Does a stack of five dielectric layers reflect at every angle up to 60°?

An infinite stack of period 1 has thicknesses d = 0.05, 0.05, 0.35, 0.15 and 0.4 and permittivities ε = 10, 2, 2.5, 4 and 20. Let ν be the period over the vacuum wavelength, and λ = (2πν)². Light that has angle θ in vacuum obeys −(p u′)′ = λ w u, with p = 1 and w = ε − sin²θ for TE waves, or p = 1/ε and w = 1 − sin²θ/ε for TM waves. The first gap runs from ν₁ to ν₂. Is any frequency in it for both polarizations and all θ ≤ 60°?

Bounds are rounded outwards (lower ones down, upper ones up). Percentages come from the printed numbers.

As θ grows w falls, so by min–max every edge rises, and only ν₂ at 0° and ν₁ at 60° matter. At 0° the two polarizations have the same bands, so start there with TE. The edges are the two lowest antiperiodic eigenvalues λⱼ = 1/xⱼ, and by Hadamard's theorem the period's transfer matrix has (2 + tr T)/4 = Π(1 − λxⱼ). A layer with r = d/p, m = wd and φ² = λrm multiplies (u, pu′) by [[cos φ, r sin φ/φ], [−λm sin φ/φ, cos φ]]. The running product T is a power series with exact rational coefficients, shown here cut short and rounded:

through layer | r | m | T₁₁ | T₁₂ | T₂₁ | T₂₂
1 | 0.05 | 0.5 | 1 − 0.0125λ + 2.6042×10⁻⁵λ² | 0.05 − 0.00020833λ | −0.5λ + 0.0020833λ² | 1 − 0.0125λ + 2.6042×10⁻⁵λ²
2 | 0.05 | 0.1 | 1 − 0.04λ + 0.00018333λ² | 0.1 − 0.001λ | −0.6λ + 0.0046667λ² | 1 − 0.02λ + 8.3333×10⁻⁵λ²
3 | 0.35 | 0.875 | 1 − 0.403125λ + 0.022568λ² | 0.45 − 0.041177λ | −1.475λ + 0.17620λ² | 1 − 0.260625λ + 0.012395λ²
4 | 0.15 | 0.6 | 1 − 0.669375λ + 0.070796λ² | 0.6 − 0.10277λ | −2.075λ + 0.49345λ² | 1 − 0.575625λ + 0.053217λ²
5 | 0.4 | 8 | 1 − 3.0994λ + 2.2085λ² | 1 − 1.5064λ | −10.075λ + 13.435λ² | 1 − 6.9756λ + 4.7831λ²

The full, unrounded product has
(2 + tr T)/4 ≈ 1 − 2.51875 λ + 1.74789 λ² − 0.476901 λ³ + 0.0696955 λ⁴ − 0.00634817 λ⁵ + …

The xⱼ are the Green's operator's eigenvalues, all positive, and Newton's identities give its traces sₙ = Σ xⱼⁿ:
s₁ = Σr Σm/4 = 1×10.075/4 = 2.51875
s₂ ≈ 2.51875 s₁ − 1.74789 × 2 ≈ 2.84832
s₃ ≈ 2.51875 s₂ − 1.74789 s₁ + 0.476901 × 3 ≈ 4.20241
s₄ ≈ 2.51875 s₃ − 1.74789 s₂ + 0.476901 s₁ − 0.0696955 × 4 ≈ 6.52868
s₅ ≈ 2.51875 s₄ − 1.74789 s₃ + 0.476901 s₂ − 0.0696955 s₁ + 0.00634817 × 5 ≈ 10.3133

Since x₁ ≤ s₁, ν₁ ≥ 0.100 (Lyapunov, Krein). The ratio sₙ/sₙ₋₁ bounds x₁ from below, being a weighted mean of the xⱼ. Likewise the roots of (s₃ − xs₂)(s₅ − xs₄) = (s₄ − xs₃)² are Ritz values, and bound x₁ and x₂ from below. From these s₂ to s₅, x² − 2.0731x + 0.76647 ≈ 0, so x₁ ≥ 1.5914 and x₂ ≥ 0.481. Each leaves less of s₅ for the other: x₁⁵ + x₂⁵ ≤ s₅, with x₂ ≤ x₁, gives x₁ ≤ 1.5940 and x₂ ≤ 0.639. The exact traces confirm all four. Without rounding, in terms of ν = 1/(2π√x), and ending at other traces, against a true gap of about 0.090824 (uncertified, from the roots of 2 + tr T):

last trace | ν₁ | ν₂ | share of the gap proved
1 | ≥ 0.100 | ≥ 0.141 | none
2 | [0.122, 0.150] | ≥ 0.145 | none
3 | [0.1252, 0.1311] | ≥ 0.159 | 30.7%
4 | [0.1258, 0.1271] | [0.174, 0.325] | 51.6%
5 | [0.126063, 0.126161] | [0.199, 0.230] | 80.2%
6 | [0.1260856, 0.1260915] | [0.2126, 0.2188] | 95.2%
7 | [0.1260871, 0.1260875] | [0.2161, 0.2173] | 99.1%
8 | [0.1260872, 0.1260873] | [0.21677, 0.21697] | 99.8%
9 | [0.1260872, 0.1260873] | [0.216888, 0.216920] | 99.97%

For TM at 60°:

through layer | r | m | T₁₁ | T₁₂ | T₂₁ | T₂₂
1 | 0.5 | 0.04625 | 1 − 0.0115625λ + 2.2282×10⁻⁵λ² | 0.5 − 0.0019271λ | −0.04625λ + 0.00017826λ² | 1 − 0.0115625λ + 2.2282×10⁻⁵λ²
2 | 0.1 | 0.03125 | 1 − 0.01775λ + 6.0990×10⁻⁵λ² | 0.6 − 0.0039167λ | −0.0775λ + 0.00062813λ² | 1 − 0.02875λ + 0.00010911λ²
3 | 0.875 | 0.245 | 1 − 0.19275λ + 0.0068509λ² | 1.475 − 0.12465λ | −0.3225λ + 0.022038λ² | 1 − 0.28294λ + 0.011317λ²
4 | 0.6 | 0.121875 | 1 − 0.42281λ + 0.029702λ² | 2.075 − 0.35565λ | −0.444375λ + 0.058806λ² | 1 − 0.49927λ + 0.039268λ²
5 | 8 | 0.385 | 1 − 5.5178λ + 3.3714λ² | 10.075 − 11.652λ | −0.829375λ + 1.1036λ² | 1 − 2.8381λ + 1.7504λ²

The full, unrounded product has
(2 + tr T)/4 ≈ 1 − 2.08899 λ + 1.28047 λ² − 0.309043 λ³ + 0.0399111 λ⁴ − 0.00321008 λ⁵ + …

s₁ = Σr Σm/4 = 10.075×0.829375/4 = 2.08898828125
s₂ ≈ 2.08899 s₁ − 1.28047 × 2 ≈ 1.80294
s₃ ≈ 2.08899 s₂ − 1.28047 s₁ + 0.309043 × 3 ≈ 2.01857
s₄ ≈ 2.08899 s₃ − 1.28047 s₂ + 0.309043 s₁ − 0.0399111 × 4 ≈ 2.39410
s₅ ≈ 2.08899 s₄ − 1.28047 s₃ + 0.309043 s₂ − 0.0399111 s₁ + 0.00321008 × 5 ≈ 2.90640

From these s₂ to s₅, x² − 1.6849x + 0.55856 ≈ 0, so x₁ ≥ 1.2312 and x₂ ≥ 0.453. Then x₁ ≤ 1.2363 and x₂ ≤ 0.600. The exact traces confirm all four. Without rounding, in terms of ν = 1/(2π√x), and ending at other traces, against a true gap of about 0.079107:

last trace | ν₁ | ν₂ | share of the gap proved
1 | ≥ 0.110 | ≥ 0.155 | none
2 | [0.137, 0.172] | ≥ 0.163 | none
3 | [0.1415, 0.1505] | ≥ 0.172 | 27.2%
4 | [0.1427, 0.1453] | [0.184, 0.349] | 48.9%
5 | [0.14314, 0.14343] | [0.205, 0.237] | 77.8%
6 | [0.143217, 0.143238] | [0.2185, 0.2244] | 95.1%
7 | [0.1432235, 0.1432249] | [0.22169, 0.22264] | 99.2%
8 | [0.1432239, 0.1432241] | [0.22222, 0.22238] | 99.9%
9 | [0.1432239, 0.1432240] | [0.222314, 0.222339] | 99.98%

So ν₁ at 60° lies in [0.1432239, 0.1432240] for TM, and nine traces likewise put it in [0.12914, 0.12915] for TE, against [0.216888, 0.216920] for ν₂ at 0°. Hence 0.1432240 < ν < 0.216888 is in the gap throughout, which is 81% of the gap proved at 0°.